Order of two Bloch levels at M in a hexagonal lattice with plane group p6

A particle in the infinite continuum has H = −∇² + V, with

V = −0.4 C₁ + 0.4 C₂ − 0.4 C₃
C₁ = cos(2x − y) + cos(x − 2y) + cos(x + y)
C₂ = cos(3x − y) + cos(2x − 3y) + cos(x + 2y)
C₃ = cos 3x + cos 3y + cos(3x − 3y)

The coordinates are the phases bᵢ·r of the cell's reciprocal basis, so ∇² = ∂x² + ∂x∂y + ∂y², with energies in units of ħ²b₁²/2m. Reciprocal vectors G = (h, j) have integer entries, and |G|² = h² + hj + j².

At Bloch vector k = (1/2, 0), sector A is odd under (x, y) → (−x, −y). Sector B is even under (−x, −y). Bound their lowest levels, E_A and E_B, and Δ = E_B − E_A.

Bounds are rounded outwards (lower ones down, upper ones up). Percentages, and bounds on Δ for this V, come from the printed numbers.

Term by term V ≥ −(0.4×3 + 0.4×3 + 0.4×3) = −3.6, and subdividing the cell proves V ≥ v = −3.01.

Sector A has symmetrized waves of kinetic energy 0.25, 0.75, 1.75, …, of which 25 are needed.

function | kinetic energy t | mean square
f₁ = sin(x/2) | 0.25 | 1/2
f₂ = sin(3x/2 − y) | 1.75 | 1/2
f₃ = sin(x/2 + y) | 1.75 | 1/2
f₄ = sin(3x/2 − 2y) | 3.25 | 1/2
f₅ = sin(x/2 − 2y) | 3.25 | 1/2
f₆ = sin(5x/2 − y) | 4.75 | 1/2
f₇ = sin(3x/2 + y) | 4.75 | 1/2
f₈ = sin(x/2 + 2y) | 5.25 | 1/2
f₉ = sin(5x/2) | 6.25 | 1/2
f₁₀ = sin(3x/2 − 3y) | 6.75 | 1/2
f₁₁ = sin(5x/2 − 3y) | 7.75 | 1/2
f₁₂ = sin(x/2 − 3y) | 7.75 | 1/2
f₁₃ = sin(3x/2 + 2y) | 9.25 | 1/2
f₁₄ = sin(7x/2 − y) | 9.75 | 1/2
f₁₅ = sin(7x/2 − 3y) | 10.75 | 1/2
f₁₆ = sin(x/2 + 3y) | 10.75 | 1/2
f₁₇ = sin(7x/2) | 12.25 | 1/2
f₁₈ = sin(5x/2 − 4y) | 12.25 | 1/2
f₁₉ = sin(9x/2 − 2y) | 15.25 | 1/2
f₂₀ = sin(5x/2 + 2y) | 15.25 | 1/2
f₂₁ = sin(7x/2 + y) | 16.75 | 1/2
f₂₂ = sin(9x/2 − 4y) | 18.25 | 1/2
f₂₃ = sin(11x/2 − 2y) | 23.25 | 1/2
f₂₄ = sin(11x/2 − 4y) | 24.25 | 1/2
f₂₅ = sin(11x/2 − y) | 25.75 | 1/2

C₁f₁ = −(1/2) f₂ − (1/2) f₃ + (1/2) f₄ − (1/2) f₅ + (1/2) f₆ + (1/2) f₇
C₂f₁ = −(1/2) f₆ − (1/2) f₈ − (1/2) f₁₀ + (1/2) f₁₁ + (1/2) f₁₃ + (1/2) f₁₄
C₃f₁ = −(1/2) f₉ − (1/2) f₁₁ + (1/2) f₁₂ + (1/2) f₁₅ + (1/2) f₁₆ + (1/2) f₁₇
Vf₁ = 0.2 f₂ + 0.2 f₃ − 0.2 f₄ + 0.2 f₅ − 0.4 f₆ − 0.2 f₇ − 0.2 f₈ + 0.2 f₉ − 0.2 f₁₀ + 0.4 f₁₁ − 0.2 f₁₂ + 0.2 f₁₃ + 0.2 f₁₄ − 0.2 f₁₅ − 0.2 f₁₆ − 0.2 f₁₇
C₁f₆ = (1/2) f₁ + (1/2) f₄ + (1/2) f₇ + (1/2) f₁₅ + (1/2) f₁₇ + (1/2) f₁₉
C₂f₆ = −(1/2) f₁ + (1/2) f₈ + (1/2) f₁₀ + (1/2) f₂₁ + (1/2) f₂₂ + (1/2) f₂₃
C₃f₆ = −(1/2) f₃ − (1/2) f₅ + (1/2) f₁₈ + (1/2) f₂₀ + (1/2) f₂₄ + (1/2) f₂₅
Vf₆ = −0.4 f₁ + 0.2 f₃ − 0.2 f₄ + 0.2 f₅ − 0.2 f₇ + 0.2 f₈ + 0.2 f₁₀ − 0.2 f₁₅ − 0.2 f₁₇ − 0.2 f₁₈ − 0.2 f₁₉ − 0.2 f₂₀ + 0.2 f₂₁ + 0.2 f₂₂ + 0.2 f₂₃ − 0.2 f₂₄ − 0.2 f₂₅

So f₁ has energy θ = 0.25, and squared couplings (after normalization) w₂ = 0.2² = 0.04, w₃ = 0.2² = 0.04, w₄ = 0.2² = 0.04, w₅ = 0.2² = 0.04, w₆ = 0.4² = 0.16, w₇ = 0.2² = 0.04, w₈ = 0.2² = 0.04, w₉ = 0.2² = 0.04, w₁₀ = 0.2² = 0.04, w₁₁ = 0.4² = 0.16, w₁₂ = 0.2² = 0.04, w₁₃ = 0.2² = 0.04, w₁₄ = 0.2² = 0.04, w₁₅ = 0.2² = 0.04, w₁₆ = 0.2² = 0.04 and w₁₇ = 0.2² = 0.04. Orthogonal to f₁ and f₆, H ≥ t + v ≥ 0.75 − 3.01 = −2.26. So E = −2.27 is a lower bound if the Schur complement of H − E on f₁ and f₆ is nonnegative. Each other function lowers that by at most the product of its couplings over t + v − E, which leaves 1/2 × [[a, b], [b, c]], with
a = 2.52 − 0.08/1.01 − 0.08/2.51 − 0.04/4.01 − 0.04/4.51 − 0.04/5.51 − 0.04/6.01 − 0.2/7.01 − 0.04/8.51 − 0.04/9.01 − 0.08/10.01 − 0.04/11.51 ≥ 2.327
c = 7.02 − 0.04/1.01 − 0.08/2.51 − 0.04/4.01 − 0.04/4.51 − 0.04/6.01 − 0.04/10.01 − 0.08/11.51 − 0.08/14.51 − 0.04/16.01 − 0.04/17.51 − 0.04/22.51 − 0.04/23.51 − 0.04/25.01 ≥ 6.896
|b| = |−0.4 − 0.04/1.01 − 0.08/2.51 − 0.04/4.01 + 0.04/4.51 + 0.04/6.01 − 0.04/10.01 − 0.04/11.51| ≤ 0.474
As a > 0 and ac ≥ b², E_A ≥ −2.27. From above, f₁ + u f₆ has energy (0.25 − 0.8 u + 4.75 u²)/(1 + u²), and u = 0.088 gives E_A ≤ 0.22.

Sector B starts at t = 0.25, 0.75, 1.75, …, of which 25 are needed.

function | t | mean square
g₁ = cos(x/2) | 0.25 | 1/2
g₂ = cos(3x/2 − y) | 1.75 | 1/2
g₃ = cos(x/2 + y) | 1.75 | 1/2
g₄ = cos(3x/2) | 2.25 | 1/2
g₅ = cos(3x/2 − 2y) | 3.25 | 1/2
g₆ = cos(x/2 − 2y) | 3.25 | 1/2
g₇ = cos(5x/2 − y) | 4.75 | 1/2
g₈ = cos(3x/2 + y) | 4.75 | 1/2
g₉ = cos(x/2 + 2y) | 5.25 | 1/2
g₁₀ = cos(5x/2) | 6.25 | 1/2
g₁₁ = cos(3x/2 − 3y) | 6.75 | 1/2
g₁₂ = cos(5x/2 − 3y) | 7.75 | 1/2
g₁₃ = cos(x/2 − 3y) | 7.75 | 1/2
g₁₄ = cos(7x/2 − 2y) | 9.25 | 1/2
g₁₅ = cos(3x/2 + 2y) | 9.25 | 1/2
g₁₆ = cos(7x/2 − y) | 9.75 | 1/2
g₁₇ = cos(5x/2 + y) | 9.75 | 1/2
g₁₈ = cos(7x/2 − 3y) | 10.75 | 1/2
g₁₉ = cos(x/2 + 3y) | 10.75 | 1/2
g₂₀ = cos(7x/2) | 12.25 | 1/2
g₂₁ = cos(3x/2 − 4y) | 12.25 | 1/2
g₂₂ = cos(7x/2 − 4y) | 14.25 | 1/2
g₂₃ = cos(9x/2 − 2y) | 15.25 | 1/2
g₂₄ = cos(9x/2 − y) | 16.75 | 1/2
g₂₅ = cos(9x/2 − 4y) | 18.25 | 1/2

C₁g₁ = (1/2) g₂ + (1/2) g₃ + (1/2) g₅ + (1/2) g₆ + (1/2) g₇ + (1/2) g₈
C₂g₁ = (1/2) g₇ + (1/2) g₉ + (1/2) g₁₁ + (1/2) g₁₂ + (1/2) g₁₅ + (1/2) g₁₆
C₃g₁ = (1/2) g₁₀ + (1/2) g₁₂ + (1/2) g₁₃ + (1/2) g₁₈ + (1/2) g₁₉ + (1/2) g₂₀
Vg₁ = −0.2 g₂ − 0.2 g₃ − 0.2 g₅ − 0.2 g₆ − 0.2 g₈ + 0.2 g₉ − 0.2 g₁₀ + 0.2 g₁₁ − 0.2 g₁₃ + 0.2 g₁₅ + 0.2 g₁₆ − 0.2 g₁₈ − 0.2 g₁₉ − 0.2 g₂₀
C₁g₂ = (1/2) g₁ + (1/2) g₃ + (1/2) g₆ + (1/2) g₁₀ + (1/2) g₁₂ + (1/2) g₁₄
C₂g₂ = (1/2) g₄ + (1/2) g₆ + (1/2) g₁₃ + (1/2) g₁₇ + (1/2) g₂₂ + (1/2) g₂₃
C₃g₂ = (1/2) g₅ + (1/2) g₈ + (1/2) g₁₅ + (1/2) g₂₁ + (1/2) g₂₄ + (1/2) g₂₅
Vg₂ = −0.2 g₁ − 0.2 g₃ + 0.2 g₄ − 0.2 g₅ − 0.2 g₈ − 0.2 g₁₀ − 0.2 g₁₂ + 0.2 g₁₃ − 0.2 g₁₄ − 0.2 g₁₅ + 0.2 g₁₇ − 0.2 g₂₁ + 0.2 g₂₂ + 0.2 g₂₃ − 0.2 g₂₄ − 0.2 g₂₅

Here θ = 0.25, and w₂ = 0.2² = 0.04, w₃ = 0.2² = 0.04, w₅ = 0.2² = 0.04, w₆ = 0.2² = 0.04, w₈ = 0.2² = 0.04, w₉ = 0.2² = 0.04, w₁₀ = 0.2² = 0.04, w₁₁ = 0.2² = 0.04, w₁₃ = 0.2² = 0.04, w₁₅ = 0.2² = 0.04, w₁₆ = 0.2² = 0.04, w₁₈ = 0.2² = 0.04, w₁₉ = 0.2² = 0.04 and w₂₀ = 0.2² = 0.04. Keeping g₁ and g₂, with E = −2.27 below 0.75 − 3.01:
a = 2.52 − 0.04/1.01 − 0.08/2.51 − 0.04/4.01 − 0.04/4.51 − 0.04/5.51 − 0.04/6.01 − 0.04/7.01 − 0.04/8.51 − 0.04/9.01 − 0.08/10.01 − 0.04/11.51 ≥ 2.389
c = 4.02 − 0.04/1.01 − 0.04/1.51 − 0.04/2.51 − 0.04/4.01 − 0.04/5.51 − 0.08/7.01 − 0.08/8.51 − 0.04/9.01 − 0.04/11.51 − 0.04/13.51 − 0.04/14.51 − 0.04/16.01 − 0.04/17.51 ≥ 3.881
|b| = |−0.2 − 0.04/1.01 − 0.04/2.51 − 0.04/4.01 − 0.04/5.51 + 0.04/7.01 + 0.04/8.51| ≤ 0.263
As a > 0 and ac ≥ b², E_B ≥ −2.27. From above, g₁ + u g₂ has energy (0.25 − 0.4 u + 1.75 u²)/(1 + u²), and u = 0.13 gives E_B ≤ 0.23.

So far −2.49 ≤ Δ ≤ 2.5, which leaves the order open. Now let P project on a sector's n functions of least kinetic energy, listed above or not. Ritz's upper bound ignores the rest. Schur's lower bound keeps the couplings to them, but lowers V to −3.01 among them. Aronszajn's lowers W = V + 3.01 ≥ 0 to WP(PWP)⁻¹PW, and also bounds the second level, which Temple's inequality needs.

sector | n | Ritz (upper) | Schur | Aronszajn | Temple | (upper − best lower)/splitting | time
A | 1 | 0.25 | −2.27 | −2.27 | no bound | 3351% | 3 ms
A | 4 | 0.19 | −0.79 | −0.77 | no bound | 1277% | 4 ms
A | 9 | 0.08 | −0.08 | −0.07 | −0.90 | 199% | 4 ms
A | 21 | −0.012 | −0.028 | −0.028 | −0.188 | 21% | 5 ms
A | 48 | −0.02464 | −0.02477 | −0.02476 | −0.02825 | 0.16% | 10 ms
A | 106 | −0.02475070 | −0.02475075 | −0.02475075 | −0.02475338 | 6.6×10⁻⁵% | 24 ms
B | 1 | 0.25 | −2.27 | −2.27 | no bound | 3351% | 3 ms
B | 4 | 0.20 | −0.92 | −0.83 | no bound | 1370% | 5 ms
B | 9 | 0.14 | −0.04 | −0.01 | −3.62 | 199% | 5 ms
B | 21 | 0.060 | 0.048 | 0.048 | −0.433 | 16% | 5 ms
B | 48 | 0.05057 | 0.05042 | 0.05043 | 0.03704 | 0.19% | 9 ms
B | 106 | 0.05044011 | 0.05044005 | 0.05044005 | 0.05043060 | 8.0×10⁻⁵% | 23 ms

Hence 0.07519075 ≤ Δ ≤ 0.07519086, and A is lower. Among all the levels at this k (uncertified), E_A is band 1 and E_B is band 2.

First-order perturbation theory gives Δ = 0, missing the splitting. Second order gives 0.25 − 0.08/1.5 − 0.08/3 − 0.2/4.5 − 0.04/5 − 0.04/6 − 0.04/6.5 − 0.2/7.5 − 0.04/9 − 0.04/9.5 − 0.08/10.5 − 0.04/12 ≈ 0.0585 for A, which is provably too high, by about 111% of |Δ|. For B it gives 0.25 − 0.08/1.5 − 0.08/3 − 0.04/4.5 − 0.04/5 − 0.04/6 − 0.04/6.5 − 0.04/7.5 − 0.04/9 − 0.04/9.5 − 0.08/10.5 − 0.04/12 ≈ 0.1153, which is provably too high, by about 86% of |Δ|.

By Hellmann–Feynman, ⟨C⟩ is a level's slope in that term's amplitude. Every term has mean 0 in f₁ and g₁. The means in the converged states are uncertified, and the last column is proved.

term | mean in state A | in state B | Δ without the term
C₁ | 0.94 | 0.88 | [0.0197, 0.0198]
C₂ | −0.32 | −0.23 | [−0.000001, 0.000001]
C₃ | 0.34 | 0.30 | [0.0508, 0.0509]